A one-dimensional cluster A₃BC with contact forces

The real line holds three bosons A of mass 5, one particle B of mass 2 and a fixed centre C. H = Σpᵢ²/2mᵢ + Σgᵢⱼδ(xᵢ − xⱼ) over ten pairs (ħ = 1), where g(AA) = −1, g(AB) = −2, g(AC) = −1 and g(BC) = −1. Is A₃BC stable, and where is the bottom E of its spectrum?

Decimal bounds, including those on the margin of stability, are rounded outwards (lower ones down, upper ones up). Percentages come from the printed bounds.

A pair of reduced mass μ has the cusp exp(−κ|x|), with κ = −μg: κ(AA) = 1 × 5/2 = 5/2, κ(AB) = 2 × 10/7 = 20/7, κ(AC) = 1 × 5 = 5 and κ(BC) = 1 × 2 = 2. So A₂ is bound at −½ × 5/2 × 1 = −5/4, AB is bound at −½ × 20/7 × 2 = −20/7, AC is bound at −½ × 5 × 1 = −5/2 and BC is bound at −½ × 2 × 1 = −1.

Share each particle's kinetic energy equally among its attractive pairs (four for A, four for B), which then have reduced masses μ(AA) = 10, μ(AB) = 40/7, μ(AC) = 20 and μ(BC) = 8. That gives E ≥ −Σμg²/2 = −583/7 ≥ −83.2858.

Barta: E is at least the least Hψ/ψ of any positive ψ. The product ψ of the ten cusps cancels every δ, and decays in each gap at the rate a = Σκ of the pairs spanning it. With vᵢ = −∂ᵢ ln ψ/mᵢ, the ten orderings up to reflection have
ordering | a | v | Hψ/ψ = −Σ½mv² | probability, rounded to sum to 1
AAABC | 90/7, 145/7, 165/7, 17 | −18/7, −11/7, −4/7, 23/7, 0 | −3363/98 | 0.0609
AAACB | 90/7, 145/7, 165/7, 74/7 | −18/7, −11/7, −4/7, 0, 37/7 | −5043/98 | 0.0980
AABAC | 90/7, 145/7, 139/7, 17 | −18/7, −11/7, 3/7, 4/7, 0 | −2323/98 | 0.0724
AABCA | 90/7, 145/7, 139/7, 90/7 | −18/7, −11/7, 3/7, 0, 18/7 | −3863/98 | 0.0957
AACAB | 90/7, 145/7, 124/7, 74/7 | −18/7, −11/7, 0, 10/7, 37/7 | −5463/98 | 0.1304
AACBA | 90/7, 145/7, 124/7, 90/7 | −18/7, −11/7, 0, 17/7, 18/7 | −4423/98 | 0.1072
ABAAC | 90/7, 124/7, 139/7, 17 | −18/7, −17/7, −3/7, 4/7, 0 | −2323/98 | 0.0846
ABACA | 90/7, 124/7, 139/7, 90/7 | −18/7, −17/7, −3/7, 0, 18/7 | −3863/98 | 0.1119
ACAAB | 90/7, 139/7, 124/7, 74/7 | −18/7, 0, 3/7, 10/7, 37/7 | −4903/98 | 0.1360
BAAAC | 74/7, 124/7, 139/7, 17 | −37/7, −10/7, −3/7, 4/7, 0 | −3363/98 | 0.1029
The least value, in AACAB, proves E ≥ −5463/98 ≥ −55.7449. The probabilities go as 1/Πa, and averaging with their unrounded values gives E ≤ −41.4819.

The v need not be a gradient. Squaring ∂ᵢ + mᵢvᵢ proves E ≥ −max Σ½mv² whenever the separation speeds of two neighbours, before and after their exchange, add up to at least −2g: 2 for AA, 4 for AB, 2 for AC and 2 for BC. The centre C keeps v = 0. The optimum rounds to this, with v reversed and negated in mirror images.
ordering | v | Σ½mv²
AAABC | −3.15, −2.15, −1.15, 1.99, 0 | 43.62885
AAACB | −2.73, −1.73, −0.73, 0, 3.99 | 43.36685
AABAC | −3.38, −2.38, −0.67, 0.19, 0 | 43.26115
AABCA | −2.96, −1.96, −0.01, 0, 2.19 | 43.49835
AACAB | −2.37, −1.37, 0, 1.27, 4.54 | 43.37835
AACBA | −2.48, −1.48, 0, 1.99, 2.72 | 43.3081
ABAAC | −3.55, −3.16, −0.87, 0.13, 0 | 43.42635
ABACA | −3.14, −2.57, −0.52, 0, 2.13 | 43.27215
ACAAB | −2.02, 0, 0.63, 1.63, 5.06 | 43.4391
BAAAC | −5.59, −1.98, −0.98, 0.02, 0 | 43.4511
In AACAB, for instance, AA has 2 × 1 = 2, AC has 1.37 + 0.63 = 2 with ACAAB, CA has 1.27 + 0.73 = 2 with AAACB and AB has 3.27 + 0.73 = 4 with AACBA. Hence E ≥ −43.62885.

For an upper bound, let the rate in a gap depend freely on the two groups that it separates: a = 13 for A–A₂BC, 9.6 for B–A₃C, 21.6 for C–A₃B, 21.4 for A₂–ABC, 17.9 for AB–A₂C, 21.8 for AC–A₂B and 25.6 for BC–A₃.
ordering | probability | v | Σ½mv² | contacts Σga
AAABC | 0.0482 | −2.6, −1.68, −0.84, 2, 0 | 29.72 | −13 − 21.4 − 51.2 − 21.6 = −107.2
AAACB | 0.1083 | −2.6, −1.68, −0.84, 0, 4.8 | 48.76 | −13 − 21.4 − 25.6 − 9.6 = −69.6
AABAC | 0.0565 | −2.6, −1.68, −0.2, 0.04, 0 | 24.00 | −13 − 42.8 − 43.6 − 21.6 = −121
AABCA | 0.0940 | −2.6, −1.68, −0.2, 0, 2.6 | 40.90 | −13 − 42.8 − 21.8 − 13 = −90.6
AACAB | 0.1550 | −2.6, −1.68, 0, 1.66, 4.8 | 53.89 | −13 − 21.4 − 17.9 − 19.2 = −71.5
AACBA | 0.1144 | −2.6, −1.68, 0, 2.45, 2.6 | 46.86 | −13 − 21.4 − 17.9 − 26 = −78.3
ABAAC | 0.0676 | −2.6, −2.45, −0.78, 0.04, 0 | 24.43 | −26 − 35.8 − 21.8 − 21.6 = −105.2
ABACA | 0.1123 | −2.6, −2.45, −0.78, 0, 2.6 | 41.32 | −26 − 35.8 − 21.8 − 13 = −96.6
ACAAB | 0.1521 | −2.6, 0, 0.78, 1.66, 4.8 | 48.35 | −13 − 21.8 − 17.9 − 19.2 = −71.9
BAAAC | 0.0916 | −4.8, −1.66, −0.78, 0.04, 0 | 31.45 | −19.2 − 17.9 − 21.8 − 21.6 = −80.5
The unrounded entries give E ≤ −42.2142, and sums of 3, 8 and 24 such functions, with identical particles told apart and then symmetrized, give −42.3857, −42.5996 and −42.7379 (2.9 s).

Against E ≤ −42.7379, relative gaps are 95% for shared kinetic energy, 30% for Barta and 1.5% for the unrounded v, whose bound is −43.3889 (20 ms). Uncertified, the optimum's multipliers (and the trial state) give probability 0.197 (0.172) to AACAB, 0.172 (0.159) to ACAAB and 0.131 (0.123) to AACBA, the trial state's three likeliest orderings, while ⟨δ⟩ is 6.35 (6.29) for AA, 5.78 (5.60) for AB, 8.84 (8.80) for AC and 6.49 (6.25) for BC.

The same bound on the fragments gives thresholds of at least −22.4307 for A + A₂BC, at least −20.8040 for C + A₃B, at least −19.1237 for B + A₃C, at least −11.9060 for AC + A₂B, at least −11.3072 for AB + A₂C, at least −9.9196 for A₂ + ABC and −6 for BC + A₃. So A₃BC is stable, by at least 20.3072, or about 48% of |E|.